# A lower bound from separate bonds, with squares for the couplings between them: 6 electrons in 5 orbitals of malonaldehyde enol with its O1–C2–C3–C4 dihedral at 120°

Malonaldehyde enol (C₃H₄O₂, SMILES O=C/C=C\O, with its heavy atoms numbered from the left), turned about its C2–C3 bond so that the dihedral O1–C2–C3–C4 is 120° (from 180°). Bond lengths in Å: O1–C2 1.21; C3–C4 1.34. We keep 6 electrons in 5 atom-centred combinations of RHF/6-31G orbitals, and freeze the other 32. They are 1 = p(O1), 2 = p(C2), 3 = p(C3), 4 = p(C4), 5 = p(O5). Only the Coulomb integrals (pp|qq) are kept, and the mean field of the others is included in h. Off-diagonal elements of h that are smaller than 20 millihartree are dropped.

H = Σ h_pq E_pq + ½ Σ (pq|rs) (E_pq E_rs − δ_qr E_ps), where E_pq = a†_p↑ a_q↑ + a†_p↓ a_q↓. It is defined by these rounded integrals, in units of 5 millihartree, with h_pq = h_qp and (pq|rs) = (qp|rs) = (rs|pq). Any others are zero.
h11 = −343, h22 = −332, h33 = −339, h44 = −353, h55 = −426, h12 = −36, h23 = −14, h34 = −31, h35 = 4, h45 = −27
(11|11) = 163, (11|22) = 74, (11|33) = 43, (11|44) = 30, (11|55) = 27, (22|22) = 128, (22|33) = 63, (22|44) = 41, (22|55) = 35, (33|33) = 122, (33|44) = 66, (33|55) = 42, (44|44) = 126, (44|55) = 68, (55|55) = 159

Proved bounds are rounded outwards, the gaps between them come from the printed numbers, and a number after “at most” is rounded up. Means, estimates and other approximate numbers below are rounded one at a time, so a list of them can miss its exact total in the last digit, and one that shows as zero may just be small. The bounds and gains that are used to compare choices come from unrounded coefficients, so a proof with rounded ones can differ from them. Choices that are combined are tuned again together, so their gains do not simply add.

The aim is to bound the lowest energy E of 6 electrons from below, while solving nothing larger than two orbitals. Write E12 for E_pq with p = 1 and q = 2, n1 = E11, T12 = E12 + E21, d1 = n1 (n1 − 1)/2 for double occupation, and |X|² = X†X.

## Choosing the fragments

Keep together pairs of orbitals that form bonds in the Hartree–Fock state, and give each fragment the number of electrons that it has there, rounded:
A: orbitals 1 and 2, joined by h12 = −36, with two electrons
B: orbitals 3 and 4, joined by h34 = −31, with two electrons
C: orbital 5, with two electrons
Solving each bond in the mean field of the rest gives occupations near m = (1.2, 0.8, 1, 1, 2). The potential that these put on each orbital from the other fragments is (127, 174, 186, 204.8, 170.4). Measure each fragment's excess of electrons Q, and each bond's dipole D, from them:
QA = n1 + n2 − 2, QB = n3 + n4 − 2, QC = n5 − 2
DA = (n1 − n2)/2 − 0.2, DB = (n3 − n4)/2

Then, with the mean field's double counting as the constant,
H = −511.6 + HA + HB + HC + W − 14 T23 + 4 T35 − 27 T45
HA = −216 n1 − 158 n2 + 163 d1 + 128 d2 + 74 n1 n2 − 36 T12
HB = −153 n3 − 148.2 n4 + 122 d3 + 126 d4 + 66 n3 n4 − 31 T34
HC = −255.6 n5 + 159 d5
W = 44.25 QA QB + 31 QA QC + 17.5 QA DB + 55 QB QC − 15.5 QB DA − 8 QC DA − 26 QC DB − 9 DA DB

## A trial state

Each bond's lowest singlet comes from a 3 × 3 matrix. With the electrons created in the order of their orbitals, up before down, the fragments' states are close to
φA = 45|20⟩ + 50|↑↓⟩ − 50|↓↑⟩ + 22|02⟩, with ⟨HA⟩ ≈ −348.66 and ⟨DA²⟩ ≈ 0.29
φB = 34|20⟩ + 50|↑↓⟩ − 50|↓↑⟩ + 30|02⟩, with ⟨HB⟩ ≈ −274.78 and ⟨DB²⟩ ≈ 0.29
φC = |2⟩, with ⟨HC⟩ ≈ −352.20
From the unrounded means, their product Φ has an energy of about −1487.25. Mixing in a little of what the couplings do to it, in amounts that are tuned numerically with the whole of H, gives
ψ = (1 + 0.04 DA DB − 0.03 E13 + 0.09 E23 + 0.02 E24 + 0.02 E31 + 0.07 E32 − 0.06 E35 − 0.03 E42 + 0.24 E45) Φ
and summing exactly over its determinants shows that E ≤ −1498.71.

## A first bound

Each T lies between −2 and 2, so the hops between fragments contribute at least −90. W has only cross terms, and since 2xy ≥ −x² − y², it becomes a sum of squares once enough of each Q² and D² is added. What is added is subtracted from that fragment's Hamiltonian. The amounts are tuned numerically. A Q² costs nothing so long as the fragment still prefers its own number of electrons, but a D² costs its mean value, so the tuning keeps those small.

Completing squares exactly, with the last Q eliminated, confirms that
W + 57.9 QA² + 57.4 QB² + 73.2 QC² + 6.2 DA² + 9.9 DB² ≥ 0.
Subtract from each fragment's Hamiltonian all the terms that were added for it to complete squares, and also μQ, with μ = −22, which changes nothing as the Q add up to zero. Its lowest levels with each number of electrons, rounded down, are then these.

| fragment | 0 | 1 | 2 | 3 | 4 |
| --- | --- | --- | --- | --- | --- |
| A | −275.85 | −314.16 | −350.54 | −342.64 | −348.85 |
| B | −273.60 | −263.57 | −277.82 | −264.99 | −276.00 |
| C | −336.80 | −350.80 | −352.20 | none | none |

Adding the lowest of each gives E ≥ −511.6 − 90 − 350.54 − 277.82 − 352.2 = −1582.16.

The lower bound is at most 83.45 below the upper bound. Evaluating each nonnegative part in ψ shows where that slack lies.

| part | slack |
| --- | --- |
| the bound on the hops | 69.97 |
| the quadratic form | 11.46 |
| fragment A, above its lowest level | 0.35 |
| fragment B, above its lowest level | 1.56 |
| fragment C, above its lowest level | 0.11 |

## What to improve

The couplings lower the energy from Φ to ψ by only about 11.46, as they act at second order, while this bound pays for them at first order. The cure is to use squares whose large part gives zero on Φ.

For the hops, it may help to use each bond's bonding and antibonding orbitals, which are nearly full and nearly empty unless the bond is stretched. Name them after the bond, with a star for antibonding. Before normalizing, simple ones are
A = (4, 3) and A* = (3, −4) on orbitals 1 and 2, with ⟨nA*⟩ ≈ 0.09 in φA
B = (1, 1) and B* = (1, −1) on orbitals 3 and 4, with ⟨nB*⟩ ≈ 0.09 in φB
Between the normalized orbitals, the hops are
−(42/√50) T(A, B) − (42/√50) T(A, B*) + (56/√50) T(A*, B) + (56/√50) T(A*, B*) − (23/√2) T(B, 5) + (31/√2) T(B*, 5)

With the best coefficients, better squares would gain this much (computed, not proved).

| better squares for | gain |
| --- | --- |
| the hops as they stand | 58.72 |
| the hops in terms of bonding and antibonding orbitals | 56.19 |
| the dipoles | 4.45 |

Combined with the dipoles, the two ways of treating the hops would gain about 68.72 and 63.57 in all, when tuned together. Treat the hops as they stand and the dipoles.

Besides rounding, two things can make a proof fall short: its tuning leaves safety margins, and it doesn't split a coupling between two fragments if either unrounded part would be under a fifth of it.

## Squares for the charge transfer

Let [Q > 0] and [Q < 0] project on too many and too few electrons in the fragment of orbital p. Removing an electron from p either starts from Q > 0 or ends at Q < 0, so, summing over spin,
|α a_p [Q > 0] + τ a_q|²/α + |α′ a_p† [Q < 0] − τ a_q†|²/α′ = τ T_pq + α n_p [Q > 0] + (τ²/α) n_q + α′ (2 − n_p) [Q < 0] + (τ²/α′)(2 − n_q).
The terms with α and α′ act only on ionized fragments, whose levels have room to come down. A hop's coefficient can be split into a part τ for each of its ends, to use the room in both fragments. With tuned values, and rounding up,
−8 T23 + 17.5 n2 [QA > 0] + 3.66 n3 + 50(2 − n2) [QA < 0] + 1.28(2 − n3) ≥ 0
−6 T23 + 12 n3 [QB > 0] + 3 n2 + 33(2 − n3) [QB < 0] + 1.1(2 − n2) ≥ 0
4 T35 + 6.4(2 − n5) [QC < 0] + 2.5(2 − n3) ≥ 0
−27 T45 + 57.9(2 − n5) [QC < 0] + 12.6(2 − n4) ≥ 0

## Squares for the dispersion

Give half of each product of two dipoles to each of its bonds. The terms of W with a dipole are then Σ D V, where the fields are
VA = −15.5 QB − 8 QC − 4.5 DB
VB = 17.5 QA − 26 QC − 4.5 DA
D doesn't vanish on a bond's state φ, but the anti-Hermitian current E_pq − E_qp excites φ in nearly the same way. So R = D + y (E_pq − E_qp) nearly annihilates it, when y minimizes the length of Rφ:
RA = DA − 0.32(E12 − E21), with ⟨|RA|²⟩ ≈ 0.008 in φA
RB = DB − 0.32(E34 − E43), with ⟨|RB|²⟩ ≈ 0.002 in φB
The current drops out of the cross term of the square w |R + V/2w|² = w |R|² + D V + V²/4w, because it commutes with V. That replaces D V by −V²/4w, a polarization energy, and subtracts w |R|² from the bond's Hamiltonian. So w can grow until that brings one of the bond's other levels down to φ. Tuning all the coefficients together gives w = 23.9 for A and w = 37.3 for B. What is left of W is its terms with two Q, which we call W′.

## The improved bound

Completing squares exactly, with the last Q eliminated, confirms that
W′ − VA²/95.6 − VB²/149.2 + 17.9 QA² + 32.6 QB² + 28.5 QC² + 1.3 DA² + 0.6 DB² ≥ 0.
Subtract from each fragment's Hamiltonian all the terms that were added for it to complete squares, and also μQ, with μ = −3, which changes nothing as the Q add up to zero. Its lowest levels with each number of electrons, rounded down, are then these.

| fragment | 0 | 1 | 2 | 3 | 4 |
| --- | --- | --- | --- | --- | --- |
| A | −180.81 | −351.57 | −352.95 | −352.00 | −268.61 |
| B | −235.16 | −296.02 | −297.32 | −295.68 | −246.12 |
| C | −248.60 | −351.40 | −352.20 | none | none |

Adding the lowest of each gives E ≥ −511.6 − 352.95 − 297.32 − 352.2 = −1514.07.

The lower bound is at most 15.36 below the upper bound. Evaluating each nonnegative part in ψ shows where that slack lies.

| part | slack |
| --- | --- |
| the squares for T23 | 8.24 |
| the squares for T35 | 0.87 |
| the squares for T45 | 2.29 |
| the square with RA | 0.29 |
| the square with RB | 0.36 |
| the quadratic form | 0.56 |
| fragment A, above its lowest level | 0.06 |
| fragment B, above its lowest level | 2.63 |
| fragment C, above its lowest level | 0.06 |

## Result

So −1514.07 ≤ E ≤ −1498.71 is proved for this Hamiltonian. The window is 15.36 wide (about 77 millihartree). Diagonalizing in floating point gives E ≈ −1499.77, which isn't part of the proof.

# The same method for two C–H σ bonds and one lone pair of the anion C[N-]N

The anion CH₅N₂⁻ (SMILES C[N-]N, with its heavy atoms numbered from the left). Bond lengths in Å: C–H4 1.10; C–H5 1.16. We keep 6 electrons in 5 atom-centred combinations of RHF/6-31G orbitals, and freeze the other 20. They are 1 = sp(C→H4), 2 = s(H4), 3 = sp(C→H5), 4 = s(H5), 5 = p(N2). Only the Coulomb integrals (pp|qq) and the larger exchange integrals (pq|pq) are kept, and the mean field of the others is included in h. Off-diagonal elements of h that are smaller than 20 millihartree are dropped.

H = Σ h_pq E_pq + ½ Σ (pq|rs) (E_pq E_rs − δ_qr E_ps), where E_pq = a†_p↑ a_q↑ + a†_p↓ a_q↓. It is defined by these rounded integrals, in millihartree, with h_pq = h_qp and (pq|rs) = (qp|rs) = (rs|pq). Any others are zero.
h11 = −2333, h22 = −1760, h33 = −2321, h44 = −1753, h55 = −1793, h12 = −401, h13 = −58, h14 = −47, h23 = −43, h24 = −54, h34 = −359, h35 = 120, h45 = −39
(11|11) = 789, (11|22) = 482, (11|33) = 649, (11|44) = 362, (11|55) = 320, (22|22) = 803, (22|33) = 373, (22|44) = 256, (22|55) = 240, (33|33) = 766, (33|44) = 459, (33|55) = 323, (44|44) = 773, (44|55) = 232, (55|55) = 635
(13|13) = 69

The aim is to bound the lowest energy E of 6 electrons from below, while solving nothing larger than two orbitals.

An exchange integral K = (pq|pq) contributes −½ K n_p n_q − 2K S_p·S_q + K P_pq to H, where S_p is the spin in orbital p and P_pq = (E_pq² + E_qp²)/2 moves a pair. Between fragments, count its first term as part of the Coulomb repulsion.

## Choosing the fragments

Keep together pairs of orbitals that form bonds in the Hartree–Fock state, and give each fragment the number of electrons that it has there, rounded:
A: orbitals 1 and 2, joined by h12 = −401, with two electrons
B: orbitals 3 and 4, joined by h34 = −359, with two electrons
C: orbital 5, with two electrons
Solving each bond in the mean field of the rest gives occupations near m = (1.1, 0.9, 1, 1, 2). The potential that these put on each orbital from the other fragments is (1616.5, 1109, 1657.65, 1092.6, 1123). Measure each fragment's excess of electrons Q, and each bond's dipole D, from them:
QA = n1 + n2 − 2, QB = n3 + n4 − 2, QC = n5 − 2
DA = (n1 − n2)/2 − 0.1, DB = (n3 − n4)/2

Then, with the mean field's double counting as the constant,
H = −3886.25 + HA + HB + HC + W − 58 T13 − 47 T14 − 43 T23 − 54 T24 + 120 T35 − 39 T45 − 138 S1·S3 + 69 P13
HA = −716.5 n1 − 651 n2 + 789 d1 + 803 d2 + 482 n1 n2 − 401 T12
HB = −663.35 n3 − 660.4 n4 + 766 d3 + 773 d4 + 459 n3 n4 − 359 T34
HC = −670 n5 + 635 d5
W = 401.375 QA QB + 280 QA QC + 184.75 QA DB + 277.5 QB QC + 173.75 QB DA + 80 QC DA + 91 QC DB + 135.5 DA DB

## A trial state

Each bond's lowest singlet comes from a 3 × 3 matrix. With the electrons created in the order of their orbitals, up before down, the fragments' states are close to
φA = 44|20⟩ + 50|↑↓⟩ − 50|↓↑⟩ + 38|02⟩, with ⟨HA⟩ ≈ −1547.9 and ⟨DA²⟩ ≈ 0.40
φB = 41|20⟩ + 50|↑↓⟩ − 50|↓↑⟩ + 40|02⟩, with ⟨HB⟩ ≈ −1444.1 and ⟨DB²⟩ ≈ 0.40
φC = |2⟩, with ⟨HC⟩ ≈ −705.0
From the unrounded means, their product Φ has an energy of about −7583.3. Mixing in a little of what the couplings do to it, in amounts that are tuned numerically with the whole of H, gives
ψ = (1 − 0.07 DA DB + 0.02 E13 + 0.02 E14 + 0.02 E23 + 0.02 E24 + 0.02 E31 + 0.02 E32 − 0.18 E35 + 0.02 E41 + 0.02 E42 + 0.09 E45) Φ
and summing exactly over its determinants shows that E ≤ −7627.8.

## A first bound

Each T lies between −2 and 2, so the hops between fragments contribute at least −722. Each P_pq − 2 S_p·S_q is at least −1, as its two parts act on different occupations, so the exchange contributes at least −69.

Completing squares exactly, with the last Q eliminated, confirms that
W + 484 QA² + 459 QB² + 213 QC² + 96 DA² + 100 DB² ≥ 0.
Subtract from each fragment's Hamiltonian all the terms that were added for it to complete squares, and also μQ, with μ = 183, which changes nothing as the Q add up to zero. Its lowest levels with each number of electrons, rounded down, are then these.

| fragment | 0 | 1 | 2 | 3 | 4 |
| --- | --- | --- | --- | --- | --- |
| A | −1571.0 | −1411.4 | −1588.2 | −1385.4 | −1518.0 |
| B | −1470.0 | −1321.9 | −1485.2 | −1324.2 | −1474.5 |
| C | −486.0 | −700.0 | −705.0 | none | none |

Adding the lowest of each gives E ≥ −3886.25 − 722 − 69 − 1588.2 − 1485.2 − 705 = −8455.65.

The lower bound is at most 827.9 below the upper bound.

| part | slack |
| --- | --- |
| the bound on the hops | 642.8 |
| the bound on the exchange | 69.0 |
| the quadratic form | 100.4 |
| fragment A, above its lowest level | 2.5 |
| fragment B, above its lowest level | 12.9 |
| fragment C, above its lowest level | 0.3 |

## What to improve

The couplings lower the energy from Φ to ψ by only about 44.5, as they act at second order, while this bound pays for them at first order.

For the hops, it may help to use each bond's bonding and antibonding orbitals, which are nearly full and nearly empty unless the bond is stretched. Before normalizing, simple ones are
A = (1, 1) and A* = (1, −1) on orbitals 1 and 2, with ⟨nA*⟩ ≈ 0.02 in φA
B = (1, 1) and B* = (1, −1) on orbitals 3 and 4, with ⟨nB*⟩ ≈ 0.02 in φB
Between the normalized orbitals, the hops are
−101 T(A, B) − 4 T(A*, B) − 11 T(A*, B*) + (81/√2) T(B, 5) + (159/√2) T(B*, 5)

With the best coefficients, better squares would gain this much (computed, not proved).

| better squares for | gain |
| --- | --- |
| the hops as they stand | 408.9 |
| the hops in terms of bonding and antibonding orbitals | 640.2 |
| the exchange | 53.3 |
| the dipoles | 76.7 |

Combined with the exchange and the dipoles, the two ways of treating the hops would gain about 561.6 and 792.2 in all, when tuned together. Treat the hops in terms of bonding and antibonding orbitals, the exchange and the dipoles.

## Squares for the hops that Pauli's principle blocks

A hop τ T between two nearly full orbitals p and q can hardly act. Summing over spin, |α a_p† − τ a_q†|²/α = τ T_pq + α (2 − n_p) + (τ²/α)(2 − n_q), in which both new terms nearly vanish on Φ. Between two nearly empty orbitals, use |α a_p + τ a_q|²/α in the same way. With α tuned, and rounding up,
−101 T(A, B) + 96.3(2 − nA) + 106(2 − nB) ≥ 0
−11 T(A*, B*) + 14 nA* + 8.7 nB* ≥ 0
(81/√2) T(B, 5) + 81.6(2 − nB) + 40.3(2 − n5) ≥ 0

## Squares for the charge transfer

With tuned values, and rounding up,
−4 T(A*, B) + 2.8 nB [QB > 0] + 5.9 nA* + 78(2 − nB) [QB < 0] + 0.3(2 − nA*) ≥ 0
(55/√2) T(B*, 5) + 172 nB* [QB > 0] + 8.8 n5 + 131(2 − nB*) [QB < 0] + 11.6(2 − n5) ≥ 0
(104/√2) T(B*, 5) + 296(2 − n5) [QC < 0] + 18.3(2 − nB*) ≥ 0

## Squares for the exchange

The spin S_p of one orbital in a bond turns the bond's singlet into its triplet. So does the anti-Hermitian spin current S_pq − S_qp, where S_pq = ½ a_p† σ a_q with σ the Pauli matrices. A combination Y of the two annihilates the singlet if, apart from its sign, the current's coefficient is the covalent amplitude divided by the sum of the ionic ones. Rounding that gives
Y1 = S1 − 0.61(S12 − S21)

For a spin S_r in another fragment, summing over components, |α Y_p + ½ τ S_r|²/α = τ S_p·S_r + α |Y_p|² + (τ²/4α) S_r², and α can grow until an excited level of p's fragment comes down to its ground state. With tuned values, and rounding up,
−138 S1·S3 + 386|Y1|² + 12.4 S3² ≥ 0

Removing a pair from orbital p, with b_p = a_p↓ a_p↑, either starts from Q > 0 in its fragment or ends at Q < −1. With brackets for the projectors on these, and e_p = 1 − n_p + d_p for an empty orbital, the squares |α b_p [Q > 0] + τ b_q|²/α + |α′ b_p† [Q < −1] + τ b_q†|²/α′ give, after rounding up,
69 P13 + 283 d1 [QA > 0] + 16.9 d3 + 1044 e1 [QA < −1] + 4.6 e3 ≥ 0

## Squares for the dispersion

The terms of W with a dipole are then Σ D V, where the fields are
VA = 173.75 QB + 80 QC + 67.75 DB
VB = 184.75 QA + 91 QC + 67.75 DA
D doesn't vanish on a bond's state φ, but the anti-Hermitian current E_pq − E_qp excites φ in nearly the same way. So R = D + y (E_pq − E_qp) nearly annihilates it, when y minimizes the length of Rφ:
RA = DA − 0.41(E12 − E21), with ⟨|RA|²⟩ ≈ 0.002 in φA
RB = DB − 0.4(E34 − E43), with ⟨|RB|²⟩ ≈ 0.000 in φB
Tuning all the coefficients together gives w = 284 for A and w = 351 for B.

## The improved bound

Completing squares exactly, with the last Q eliminated, confirms that
W′ − VA²/1136 − VB²/1404 + 255 QA² + 256 QB² + 51 QC² + 7 DA² + 8 DB² ≥ 0.
Subtract from each fragment's Hamiltonian all the terms that were added for it to complete squares, and also μQ, with μ = 359, which changes nothing as the Q add up to zero. Its lowest levels with each number of electrons, rounded down, are then these.

| fragment | 0 | 1 | 2 | 3 | 4 |
| --- | --- | --- | --- | --- | --- |
| A | −1542.2 | −1267.1 | −1555.7 | −1551.4 | −1278.8 |
| B | −1140.4 | −1494.6 | −1499.9 | −1496.2 | −1398.4 |
| C | −181.8 | −718.7 | −722.6 | none | none |

Adding the lowest of each gives E ≥ −3886.25 − 1555.7 − 1499.9 − 722.6 = −7664.45.

The lower bound is at most 36.7 below the upper bound.

| part | slack |
| --- | --- |
| the squares for T(A, B) | 4.1 |
| the squares for T(A*, B) | 1.1 |
| the squares for T(A*, B*) | 1.1 |
| the squares for T(B, 5) | 4.5 |
| the squares for T(B*, 5) | 5.2 |
| the squares for S1·S3 | 5.5 |
| the squares for P13 | 4.7 |
| the square with RA | 1.3 |
| the square with RB | 0.8 |
| the quadratic form | 4.0 |
| fragment A, above its lowest level | 1.7 |
| fragment B, above its lowest level | 2.4 |
| fragment C, above its lowest level | 0.3 |

## Result

So, rounding outwards, −7664.5 ≤ E ≤ −7627.8 is proved for this Hamiltonian. The window is 36.7 millihartree wide. Diagonalizing in floating point gives E ≈ −7630.6, which isn't part of the proof.